Forces and potentials from energy bounds for ¹A₁, ³A₁ and ³B₂ in He₂H₂⁴⁺ (T shape, R = 1.5 bohr)

Two electrons move in the continuum around fixed nuclei: H(1), H(2) and He(2) are each a distance R from He(1), with H(1) and H(2) opposite and He(2) at right angles to them, where R = 1.5. In atomic units Ĥ = h₁ + h₂ + 1/r₁₂, with h = −∇²/2 − 2/r_He(1) − 1/r_H(1) − 1/r_H(2) − 2/r_He(2). Energies omit the nuclear repulsion, 2·2/1.5 + 4/1.5 + 2·2/2.1213 + 1/3 ≈ 7.552. The point group is C2v, with He(1) at (0, 0, −0.50), H(1) at (0, 1.50, −0.50), H(2) at (0, −1.50, −0.50) and He(2) at (0, 0, 1.00). In each of the sectors ¹A₁ (totally symmetric), ³A₁ and ³B₂ (transforming like y), the levels are E₀ ≤ E₁ ≤ …, with each multiplet counted once. What does an enclosure of E₀ prove about the exact state?

Bounds are rounded outwards (lower ones and ρ down, upper ones up), and the factor 2λ + 2c − s is rounded up. Relative widths come from the printed numbers.

Certified lower bounds on the levels of h include −4.855 (1a₁), −3.899 (2a₁), −3.009 (1b₂), −2.461 (3a₁), −2.044 (4a₁) and −1.931 (2b₂). Their sums bound the levels of Ĥ, as the repulsion is positive. Bazley's projection, 1/r₁₂ ≥ (Q r₁₂ Q)⁻¹ with Q spanned by the pairs of 37 orbitals, restores part of it:

sector | some low configurations without repulsion | Bazley's E₀ ≥ | Bazley's E₁ ≥
¹A₁ | (1a₁)² −9.710, 1a₁ 2a₁ −8.754, (2a₁)² −7.798 | −8.767 | −7.709
³A₁ | 1a₁ 2a₁ −8.754, 1a₁ 3a₁ −7.316, 1a₁ 4a₁ −6.899 | −8.121 | −6.791
³B₂ | 1a₁ 1b₂ −7.864, 2a₁ 1b₂ −6.908, 1a₁ 2b₂ −6.786 | −7.275 | −6.363

A normalized ψ of K correlated Gaussians has λ = ⟨Ĥ⟩ and r = (Ĥ − λ)ψ. Even with half its kinetic energy, h is certified to stay above −7.2. So with T the electrons' kinetic energy and any s > 0, Ĥ + c ≥ (T + s)/2 for c = 14.4 + s/2. Given ρ ≤ E₁ and μ ≥ ⟨r|(Ĥ + c)⁻¹|r⟩, the weighted Temple inequality bounds λ − E₀ by ε = μ(ρ + c)/(ρ − λ). Where Bazley's bound on E₀ is closer, ε is the distance to that. The part χ of ψ orthogonal to the exact state lies above ρ and has ⟨χ|Ĥ − E₀|χ⟩ ≤ ε, so ‖χ‖² ≤ b = ε/(ρ − λ) and ⟨χ|T|χ⟩ ≤ τ = 2ε + (2λ + 2c − s)b. By hydrogen's inequality ⟨χ|1/r|χ⟩ ≤ ‖χ‖‖∇χ‖, its 1/r₁₂ is at most √(bτ), and its Σ1/r over both electrons twice that. For an operator A ≥ 0, √⟨A⟩ obeys the triangle inequality, so the exact mean lies between the two values (√⟨ψ|A|ψ⟩ ± √⟨χ|A|χ⟩)², once the larger is divided by 1 − b. Each step is rounded outwards, with μ covering the rounding of λ, and each ± has one more unit in its last digit for the rounding of the root before it.

¹A₁ has ρ = −7.709, s = 2 and c = 15.4. Some smaller bases give:

K | λ | μ | ε | b | τ | √(T in ψ) ± √τ | exact T
32 | −8.7156 | 0.00444 | 0.0340 | 0.0338 | 0.453 | 1.863 ± 0.675 | [1.4, 6.7]
64 | −8.71721 | 0.000661 | 0.00505 | 0.00501 | 0.0671 | 1.863 ± 0.261 | [2.5, 4.6]
128 | −8.717434 | 6.28×10⁻⁵ | 0.000479 | 0.000475 | 0.00636 | 1.8634 ± 0.0799 | [3.18, 3.78]

At K = 256 (52 s), λ = −8.7174542 and μ = 7.43×10⁻⁶. Rounding up, ε = 0.0000567, b = 0.0000567/1.0084542 = 5.63×10⁻⁵, τ = 2·0.0000567 + 11.37·5.63×10⁻⁵ = 0.000754 and √(bτ) = 0.000207.

A | mean in ψ | its root ± √(bound in χ) | exact mean | relative width
T | 3.47243 | 1.8634 ± 0.0276 | [3.37, 3.58] | 6.0%
1/r₁₂ | 0.88073 | 0.9385 ± 0.0145 | [0.853, 0.909] | 6.4%
Σ1/r_He(1) | 2.95312 | 1.7185 ± 0.0205 | [2.88, 3.03] | 5.1%
Σ1/r_H(1) | 1.23209 | 1.1100 ± 0.0205 | [1.187, 1.279] | 7.5%
Σ1/r_He(2) | 2.35010 | 1.5330 ± 0.0205 | [2.28, 2.42] | 6.0%

³A₁ has ρ = −6.791, s = 2 and c = 15.4. Some smaller bases give:

K | λ | μ | ε | b | τ | √(T in ψ) ± √τ | exact T
32 | −8.1049 | 0.00293 | 0.0161 | 0.0123 | 0.188 | 2.152 ± 0.435 | [2.9, 6.8]
64 | −8.10598 | 0.000354 | 0.00232 | 0.00177 | 0.0270 | 2.152 ± 0.166 | [3.9, 5.4]
128 | −8.106109 | 3.79×10⁻⁵ | 0.000249 | 0.000190 | 0.00290 | 2.1523 ± 0.0540 | [4.40, 4.87]

At K = 256 (52 s), λ = −8.1061217 and μ = 4.73×10⁻⁶. Rounding up, ε = 0.0000310, b = 0.0000310/1.3151217 = 2.36×10⁻⁵, τ = 2·0.0000310 + 12.59·2.36×10⁻⁵ = 0.000360 and √(bτ) = 9.22×10⁻⁵.

A | mean in ψ | its root ± √(bound in χ) | exact mean | relative width
T | 4.63235 | 2.1523 ± 0.0191 | [4.55, 4.72] | 3.7%
1/r₁₂ | 0.625209 | 0.79070 ± 0.00962 | [0.610, 0.641] | 5.0%
Σ1/r_He(1) | 2.76014 | 1.6614 ± 0.0137 | [2.714, 2.807] | 3.4%
Σ1/r_H(1) | 1.16060 | 1.0773 ± 0.0137 | [1.131, 1.191] | 5.2%
Σ1/r_He(2) | 2.76110 | 1.6617 ± 0.0137 | [2.715, 2.808] | 3.4%

³B₂ has ρ = −6.363, s = 5 and c = 16.9. Some smaller bases give:

K | λ | μ | ε | b | τ | √(T in ψ) ± √τ | exact T
32 | −7.2577 | 0.00311 | 0.0173 | 0.0194 | 0.312 | 1.750 ± 0.560 | [1.4, 5.5]
64 | −7.25912 | 0.000511 | 0.00601 | 0.00671 | 0.108 | 1.751 ± 0.330 | [2.0, 4.4]
128 | −7.259325 | 7.15×10⁻⁵ | 0.000841 | 0.000939 | 0.0152 | 1.751 ± 0.125 | [2.64, 3.53]

At K = 256 (57 s), λ = −7.259351 and μ = 9.60×10⁻⁶. Rounding up, ε = 0.000113, b = 0.000113/0.896351 = 0.000127, τ = 2·0.000113 + 14.29·0.000127 = 0.00205 and √(bτ) = 0.000511.

A | mean in ψ | its root ± √(bound in χ) | exact mean | relative width
T | 3.06617 | 1.7510 ± 0.0454 | [2.90, 3.23] | 11%
1/r₁₂ | 0.57565 | 0.7587 ± 0.0228 | [0.541, 0.611] | 12%
Σ1/r_He(1) | 2.29083 | 1.5135 ± 0.0321 | [2.19, 2.39] | 8.7%
Σ1/r_H(1) | 1.46880 | 1.2119 ± 0.0321 | [1.39, 1.55] | 11%
Σ1/r_He(2) | 1.69096 | 1.3004 ± 0.0321 | [1.60, 1.78] | 11%

The total energy E is E₀ ∈ [λ − ε, λ] plus the centres' own [7.5522, 7.5523]. The virial theorem gives the force on a uniform stretch, −R dE/dR = E + ⟨T⟩:

state | E | E + ⟨T⟩ | dE/dR | the frame tends to
¹A₁ | [−1.1654, −1.1651] | [2.2046, 2.4149] | [−1.61, −1.46] | expand
³A₁ | [−0.5540, −0.5538] | [3.9960, 4.1662] | [−2.78, −2.66] | expand
³B₂ | [0.2927, 0.2930] | [3.1927, 3.5230] | [−2.35, −2.12] | expand

The exact means are ordered (with overlapping ones in braces) as follows.
T: ³B₂ < ¹A₁ < ³A₁
1/r₁₂: {³B₂, ³A₁} < ¹A₁
Σ1/r_He(1): ³B₂ < ³A₁ < ¹A₁
Σ1/r_H(1): {³A₁, ¹A₁} < ³B₂
Σ1/r_He(2): ³B₂ < ¹A₁ < ³A₁